Bound states of a network with six attractive vertices and three leads

The wires are AB, AE, BC, CD, CE, CF, DG, FI, GH, HI of length 1. Half-infinite leads start at A, C and D. A continuous ψ has the energy ∫ψ′² + Σαψ(vertex)², with α = −1 at C, E, F, G, H and I; α = 0 at D; α = 2 at A and B. Count the levels λ = −κ² below the continuum, and bound them.

Bounds on λ and κ are rounded outwards (lower ones down, upper ones up), and for the supersolution κ coth κℓ is rounded down and κ/sinh κℓ up. Percentages come from the printed bounds, and are rounded up.

For given vertex values, named after the vertices, the least energy is approached with ψ linear on the wires and nearly constant on the leads:

4A² + 4B² + 3C² + 2D² + E² + F² + G² + H² + I² − 2AB − 2AE − 2BC − 2CD − 2CE − 2CF − 2DG − 2FI − 2GH − 2HI
= 4(A − B/4 − E/4)² + (15/4)(B − 4C/15 − E/15)² + (11/15)(E − 16C/11)² + (13/11)(C − 11D/13 − 11F/13)² + (15/13)(D − 11F/15 − 13G/15)² − (7/15)(F + 11G/7 + 15I/7)² + (9/7)(G − 7H/9 + 11I/9)² + (2/9)(H + I)² + I².

With one negative square, there is exactly one negative level.

Cutting every wire at its midpoint lowers all levels, and forcing ψ = 0 at a vertex's neighbours raises the lowest. Either way, each attractive vertex is left at the centre of a star, whose κ solves one equation.

vertex | cut star | pinned star
C | κ[1 + 4 tanh(κ/2)] = 1, κ ≤ 0.504 | unbound: Σ1/ℓ = 4 ≥ 1
E, F, G, H, I | κ[2 tanh(κ/2)] = 1, κ ≤ 1.044 | unbound: Σ1/ℓ = 2 ≥ 1

So λ₁ ≥ −1.09. No pinned star binds, though the network does.

For given vertex values, the least energy plus κ²∫ψ² is a quadratic form. Its matrix Q has the diagonal α + κ×(leads) + Σκ coth κℓ and the off-diagonals −κ/sinh κℓ. At κ = 0.9, (κ coth κℓ, κ/sinh κℓ) is (1.256, 0.877) for ℓ = 1. Rounded down and applied to (4, 5, 21, 24, 15, 70, 72, 100, 99), Q gives

A: 5.412×4 − 0.877×(5 + 15) = 4.108
B: 4.512×5 − 0.877×(4 + 21) = 0.635
C: 4.924×21 − 0.877×(5 + 24 + 15 + 70) = 3.426
D: 3.412×24 − 0.877×(21 + 72) = 0.327
E: 1.512×15 − 0.877×(4 + 21) = 0.755
F: 1.512×70 − 0.877×(21 + 99) = 0.6
G: 1.512×72 − 0.877×(24 + 100) = 0.116
H: 1.512×100 − 0.877×(72 + 99) = 1.233
I: 1.512×99 − 0.877×(70 + 100) = 0.598

Such a positive vector with no negative row (a supersolution) makes Q positive semidefinite, so λ₁ ≥ −0.81. In general Q has one negative pivot for each level below −κ². Take the pivots from A to I.

At κ = 0.893 they are 5.40, 4.36, 4.73, 3.24, 1.17, 1.31, 1.26, 0.894, 0.0033, and at 0.892 the negative one is I's −0.0016, so −0.7975 ≤ λ₁ ≤ −0.7956.

Against that upper bound, κ² of the deepest cut star overstates the binding energy by at most 37%, and the supersolution, with κ set just above the numerical ground state's, overstates it by at most 1.9%.

With R the inverse of the zero-energy form's matrix, changing one α by −1/Rᵥᵥ makes that form singular, and a level passes through zero.

vertex | α | Rᵥᵥ | the count becomes
A | 2 | 3/2 | 2 for α < 4/3
B | 2 | 1 | 2 for α < 1
C | −1 | 11/2 | 2 for α < −13/11 ≈ −1.18
D | 0 | 1 | 2 for α < −1
E | −1 | 13 | 2 for α < −14/13 ≈ −1.08
F | −1 | 15/2 | 2 for α < −17/15 ≈ −1.13
G | −1 | 15/2 | 2 for α < −17/15 ≈ −1.13
H | −1 | 11/2 | 2 for α < −13/11 ≈ −1.18
I | −1 | 1 | 2 for α < −2